Extinction rate of a population with splitting and drift

Each site of an infinite chain is empty (0) or holds a particle (1). Strings of adjacent sites change as follows:
1 → 0 at rate 1
010 → 101 at rate 0.25
01 → 10 at rate 0.5
Bound the gap α above the empty state: the supremum of the rates at which the mean particle number decays exponentially from every finite start.

Bounds are rounded outwards (lower ones down, upper ones up). Percentages come from the printed bounds.

Let [w] count the occurrences of a pattern w, with * for any site, and let a prime denote the expected rate of change. Empty sites can be eliminated, as in [10] = [1] − [11]. Then
[1]′ = −0.75[1] − 0.5[11] + 0.25[111]
[11]′ = −2.5[11] + [1*1] − 0.5[111] − 0.25[1*11] − 0.25[11*1] + 0.5[1111]
[1*1]′ = 0.25[1] − 3.5[1*1] + 0.75[111] + [1**1] − 0.5[1*11] + 0.5[11*1] − 0.5[1111] − 0.25[1**11] + 0.25[1*111] − 0.25[11**1] + 0.25[111*1]
[111]′ = −3.5[111] + 0.25[1*11] + 0.75[11*1] − 0.5[1111] − 0.5[11*11] + 0.5[11111]

Lower bounds. These equations need not close. It is enough to find a combination F, at least a multiple of the particle number, with F′ ≤ −γF in every finite configuration; then α ≥ γ.
- F = [1] has F′ = −0.75[1] − 0.5[11] + 0.25[111]. On the configurations 1, 11, 101, 111, 1001, 1011, 1101, 1111, −F′/F is 0.75, 1.00, 0.75, 1.00, 0.75, 0.92, 0.92, 1.00. In general −F′ − 0.75F = 0.25[11] + 0.25[011] ≥ 0, so α ≥ 0.75.
- F = 12[1] − 3[11] − [1*1] + [111] = 9[1] + 2[01] + [001] has F′ = −9.25[1] + 1.5[11] + 0.5[1*1] + 0.25[111] − [1**1] + 1.5[1*11] + [11*1] − 1.5[1111] + 0.25[1**11] − 0.25[1*111] + 0.25[11**1] − 0.5[11*11] − 0.25[111*1] + 0.5[11111]. On the configurations 1, 11, 101, 111, 1001, 1011, 1101, 1111, −F′/F is 0.77, 0.81, 0.78, 0.80, 0.81, 0.79, 0.80, 0.79. In general −F′ − 0.77F = 0.01[1] + 0.06[11] + 0.25[011] + 0.27[101] + 0.25[0011] + 0.75[1001] + 0.25[00011] + 0.25[01001] ≥ 0, so α ≥ 0.77.

Upper bounds. Ending the process once its particles span more than 3 sites only speeds the decay. The shapes 1, 11, 101, 111 then have the generator G = [[−1.25,0,0.25,0], [2,−2.5,0.5,0], [2,0.5,−3.5,0], [0,2,1,−3.5]]. The vector f = (14, 23, 15, 24) has −Gf = (13.75, 22, 13, 23) ≤ 0.983f, so α ≤ 0.983. Widths 2, 4, 6, 9, 12 with f optimized give 1.25, 0.858, 0.794, 0.7805, 0.77930 (the last in 3 s).

An F with F′ ≥ −γF likewise gives α ≤ γ. Linear programs over the patterns up to each length, verified in integers, give:
length | α ≥ | α ≤ | seconds
1 | 0.750 | 1.00 | 0.1
2 | 0.750 | 0.912 | 0.2
3 | 0.7743 | 0.833 | 0.2
4 | 0.7782 | 0.801 | 0.2
5 | 0.77907 | 0.7881 | 0.3
6 | 0.77917 | 0.7830 | 0.6
8 | 0.77919 | 0.77989 | 13

So 0.77919 ≤ α ≤ 0.77930, a width of 0.014% of the upper bound. Counts of single sites reach 96% of the upper bound.